The saturation field of a Heisenberg magnet on an infinite three-leg ladder

Site i has spin sᵢ and spin vector Sᵢ (ħ = 1). H is the sum of h over all shifts of the site numbers by multiples of 3. When −BΣᵢ Sᵢᶻ is added, the fully polarized state is a ground state exactly when B ≥ B*. Enclose B* for
  (a) h = S₁·S₂ + 3S₁·S₄ + S₂·S₃ + 2S₂·S₅ + 3S₃·S₆, with all spins 1/2
  (b) h = S₁·S₂ + S₁·S₄ + S₂·S₃ + S₂·S₅ + S₃·S₆, with spin 2 on sites 1 and 3; 3/2 on site 2
  (c) h = S₁·S₂ + S₁·S₄ + S₂·S₃ + S₂·S₅ + S₃·S₆, with spin 5/2 on sites 1 and 3; 1/2 on site 2

Bounds are rounded outwards (lower ones down, upper ones up). Percentages come from the rounded numbers as printed.

(a) Put nᵢ = sᵢ − Sᵢᶻ ≥ 0 and let J be the couplings. Counted from the polarized state, the energy is Σ Jnᵢnⱼ + Σ (B − Σⱼ Jsⱼ)nᵢ plus the transverse exchange. With |A|² = A†A, that exchange is the cross part of W/2, where
  W = (2/7)|S₁⁺ + 2S₂⁺|² + (1/14)|2S₁⁺ + 3S₂⁺|² + 3|S₁⁺ + S₄⁺|² + (2/7)|2S₂⁺ + S₃⁺|² + (1/14)|3S₂⁺ + 2S₃⁺|² + 2|S₂⁺ + S₅⁺|² + 3|S₃⁺ + S₆⁺|² + translates.
The rest of W is Σ κᵢSᵢ⁻Sᵢ⁺, and Sᵢ⁻Sᵢ⁺ = nᵢ(2sᵢ + 1 − nᵢ) ≤ 2sᵢnᵢ. Both W and Σ Jnᵢnⱼ are nonnegative and can be dropped. So no number of flips lowers the energy once B ≥ Σⱼ Jsⱼ + κᵢsᵢ at every site:
site | Σⱼ Jsⱼ | κᵢ | field
1 | 7/2 | 2/7 + 2/7 + 3 + 3 = 46/7 | 95/14
2 | 3 | 8/7 + 9/14 + 8/7 + 9/14 + 2 + 2 = 53/7 | 95/14
3 | 7/2 | 2/7 + 2/7 + 3 + 3 = 46/7 | 95/14
So B* ≤ 95/14.

One magnon, made by Σ uᵢSᵢ⁻, lowers the energy if B < Σ Jsᵢsⱼ(uᵢ − uⱼ)²/Σ sᵢuᵢ². With u = (2, −1, 2), changing sign from cell to cell,
  B* ≥ [(1/2)·3² + (3/2)·4² + (1/2)·2²]/[2² + (1/2)·1²] = 61/9 ≥ 6.7777.

Hence 6.7777 ≤ B* ≤ 6.7858, a gap of 0.12% of the lower bound.

(b) Now
  W = (1/42)|3S₁⁺ + 2S₂⁺|² + (1/14)|4S₁⁺ + 3S₂⁺|² + |S₁⁺ + S₄⁺|² + (1/42)|2S₂⁺ + 3S₃⁺|² + (1/14)|3S₂⁺ + 4S₃⁺|² + |S₂⁺ + S₅⁺|² + |S₃⁺ + S₆⁺|² + translates.
It is enough that B reach these fields:
site | Σⱼ Jsⱼ | κᵢ | field
1 | 11/2 | 3/14 + 8/7 + 1 + 1 = 47/14 | 171/14
2 | 7 | 2/21 + 9/14 + 2/21 + 9/14 + 1 + 1 = 73/21 | 171/14
3 | 11/2 | 3/14 + 8/7 + 1 + 1 = 47/14 | 171/14
So B* ≤ 171/14.

With u = (−3, 5, −3), changing sign from cell to cell,
  B* ≥ [6·8² + 8·6² + (9/4)·10²]/[4·3² + (3/2)·5²] = 598/49 ≥ 12.2040.

Hence 12.2040 ≤ B* ≤ 12.2143, a gap of 0.084% of the lower bound.

(c) Now
  W = (1/4)|S₁⁺ + 4S₂⁺|² + |S₁⁺ + S₄⁺|² + (1/4)|4S₂⁺ + S₃⁺|² + |S₂⁺ + S₅⁺|² + |S₃⁺ + S₆⁺|² + translates.
It is enough that B reach these fields:
site | Σⱼ Jsⱼ | κᵢ | field
1 | 11/2 | 1/4 + 1 + 1 = 9/4 | 89/8
2 | 6 | 4 + 4 + 1 + 1 = 10 | 11
3 | 11/2 | 1/4 + 1 + 1 = 9/4 | 89/8
So B* ≤ 89/8.

With u = (−3, 4, −3), changing sign from cell to cell,
  B* ≥ [(5/2)·7² + (25/2)·6² + (1/4)·8²]/[5·3² + (1/2)·4²] = 1177/106 ≥ 11.1037.

Hence 11.1037 ≤ B* ≤ 11.125, a gap of 0.19% of the lower bound.